Ground-state bootstrap of three planar rotors with antiferromagnetic coupling

The angles φⱼ have period 2π, and nⱼ = −i ∂/∂φⱼ has no cut-off. H = n₁² + n₂² + n₃² + V, with
  V = 6 cos(φ₁ − φ₃) + 6 cos(φ₂ − φ₃) − 6 cos 3φ₂.
Bound the ground energy E₀ on both sides.

Bounds are rounded outwards (lower ones down, upper ones up). Gaps and growth factors come from the printed numbers.

The ground state is invariant under (φ₁, φ₂, φ₃) → (−φ₁, −φ₂, −φ₃). For an angle θ, write i[H, θ] = 2κm with [θ, m] = i, and V′ = i[m, V]. The stationarity of m sin tθ is the recursion 2κt⟨m cos tθ m⟩ = ⟨V′ sin tθ⟩ − ½κt³⟨cos tθ⟩. For instance, at t = 1:
  θ = φ₁ − φ₃: κ = 2, m = 0.5n₁ − 0.5n₃, V′ = −6 sin(φ₁ − φ₃) − 3 sin(φ₂ − φ₃)
    ⟨m cos θ m⟩ = −0.75 − 0.25⟨cos(φ₁ − φ₃)⟩ − 0.375⟨cos(φ₁ − φ₂)⟩ + 0.75⟨cos(2φ₁ − 2φ₃)⟩ + 0.375⟨cos(φ₁ + φ₂ − 2φ₃)⟩
  θ = 3φ₂: κ = 9, m = (1/3)n₂, V′ = −2 sin(φ₂ − φ₃) + 6 sin 3φ₂
    ⟨m cos θ m⟩ = (6 − 9⟨cos 3φ₂⟩ − 2⟨cos(2φ₂ + φ₃)⟩ + 2⟨cos(4φ₂ − φ₃)⟩ − 6⟨cos 6φ₂⟩)/36
  θ = φ₂ − φ₃: κ = 2, m = 0.5n₂ − 0.5n₃, V′ = −3 sin(φ₁ − φ₃) − 6 sin(φ₂ − φ₃) + 9 sin 3φ₂
    ⟨m cos θ m⟩ = −0.75 − 0.375⟨cos(φ₁ − φ₂)⟩ − 0.25⟨cos(φ₂ − φ₃)⟩ + 1.125⟨cos(2φ₂ + φ₃)⟩ + 0.375⟨cos(φ₁ + φ₂ − 2φ₃)⟩ + 0.75⟨cos(2φ₂ − 2φ₃)⟩ − 1.125⟨cos(4φ₂ − φ₃)⟩

For a real periodic F, H is the local energy ε = (H exp F)/exp F plus a positive form in the operators ∂ⱼ − ∂ⱼF. Take
  F = −cos(φ₁ − φ₃) − 0.6 cos(φ₂ − φ₃) + 0.4 cos 3φ₂
  ∂₁F = sin(φ₁ − φ₃)
  ∂₂F = 0.6 sin(φ₂ − φ₃) − 1.2 sin 3φ₂
  ∂₃F = −sin(φ₁ − φ₃) − 0.6 sin(φ₂ − φ₃)
  ε = −2.08 + 4 cos(φ₁ − φ₃) − 0.6 cos(φ₁ − φ₂) + 4.8 cos(φ₂ − φ₃) − 2.4 cos 3φ₂ + 0.72 cos(2φ₂ + φ₃) + cos(2φ₁ − 2φ₃) + 0.6 cos(φ₁ + φ₂ − 2φ₃) + 0.36 cos(2φ₂ − 2φ₃) − 0.72 cos(4φ₂ − φ₃) + 0.72 cos 6φ₂
A sum of squares proves ε ≥ −11.6, so E₀ ≥ −11.6. With more harmonics,
  F = −1.29 cos(φ₁ − φ₃) − 0.84 cos(φ₂ − φ₃) + 0.46 cos 3φ₂ − 0.13 cos(2φ₂ + φ₃) − 0.08 cos(2φ₁ − 2φ₃) + 0.03 cos(4φ₂ − φ₃) − 0.02 cos 6φ₂
  ε = −3.4046 + 3.0072 cos(φ₁ − φ₃) − 1.0836 cos(φ₁ − φ₂) + 4.5132 cos(φ₂ − φ₃) − 0.1677 cos(φ₁ + 2φ₂) − 1.4592 cos 3φ₂ + 0.5236 cos(2φ₂ + φ₃) − 0.1092 cos(φ₂ + 2φ₃) + 1.0241 cos(2φ₁ − 2φ₃) − 0.1344 cos(2φ₁ − φ₂ − φ₃) + 1.0836 cos(φ₁ + φ₂ − 2φ₃) + 0.7329 cos(2φ₂ − 2φ₃) − 0.0208 cos(2φ₁ + 2φ₂ − φ₃) + 0.1677 cos(φ₁ − 2φ₂ − 2φ₃) + 0.0387 cos(φ₁ − 4φ₂) − 0.6804 cos(4φ₂ − φ₃) + 0.4128 cos(3φ₁ − 3φ₃) + 0.1344 cos(2φ₁ + φ₂ − 3φ₃) + 0.2049 cos 6φ₂ − 0.4596 cos(5φ₂ + φ₃) + 0.04225 cos(4φ₂ + 2φ₃) + 0.0208 cos(2φ₁ − 2φ₂ − 3φ₃) + 0.0048 cos(2φ₁ − 4φ₂ − φ₃) − 0.0387 cos(φ₁ + 4φ₂ − 2φ₃) − 0.126 cos(5φ₂ − 2φ₃) + 0.0256 cos(4φ₁ − 4φ₃) + 0.2664 cos(7φ₂ − φ₃) − 0.0048 cos(2φ₁ + 4φ₂ − 3φ₃) − 0.1656 cos 9φ₂ + 0.0312 cos(8φ₂ + φ₃) + 0.00765 cos(8φ₂ − 2φ₃) − 0.0144 cos(10φ₂ − φ₃) + 0.0072 cos 12φ₂
Now ε ≥ −10.9, so E₀ ≥ −10.9.

At level L, an operator O combines products of up to L of V's exponentials, and of up to L − 1 with one nⱼ. Every state has ⟨O†O⟩ ≥ 0, and the ground state is stationary and has ⟨O†[H, O]⟩ ≥ 0 too. The least and greatest ⟨H⟩ that they allow bound E₀, by exactly checked semidefinite duals. The gap is from the lower bound to the best trial energy, relative to the zero-point energy, E₀ − min V ≈ 8.42.

L | operators | lower, from ⟨O†O⟩ alone | lower | upper | gap | seconds
1 | 10 | −10.69 | −10.37 | none | 0.094 | 0.1
2 | 46 | −9.71 | −9.621 | −4.65 | 0.0052 | 2

Trial states give E₀ ≤ −9.17 (a product state) and E₀ ≤ −9.577 (all |nⱼ| ≤ 13). With constraints left out at level 2:

restriction | lower | distance from the best trial energy grows by
no exponential multiplies an nⱼ | −9.80 | ×5.1
only multiples of one term's angle | −9.651 | ×1.7
no new operator uses φ₁ − φ₃ | −9.78 | ×4.6
no new operator uses 3φ₂ | −10.00 | ×9.6
no new operator uses φ₂ − φ₃ | −9.76 | ×4.2

The constraints bound other means too. The last two columns are uncertified.

mean of | certified at level 2, with ⟨H⟩ ≤ the trial energy | an optimum of ⟨O†O⟩ ≥ 0 at level 1 | product state
cos(φ₁ − φ₃) | [−0.808, −0.791] | −0.81 | −0.76
cos(φ₂ − φ₃) | [−0.835, −0.815] | −0.83 | −0.84
cos 3φ₂ | [0.534, 0.591] | 0.61 | 0.59
n₁² | [0.627, 0.719] | 0.56 | 0.75
n₁n₂ | [−0.094, −0.020] | −0.029 | 0 within 10⁻⁴
n₃² | [0.961, 1.042] | 0.84 | 1.09

The harmonic approximation min V + ½Σω, with min V ≈ −18 and ω ≈ 2.06, 5.50, 11.02, gives −8.71, which is provably too high.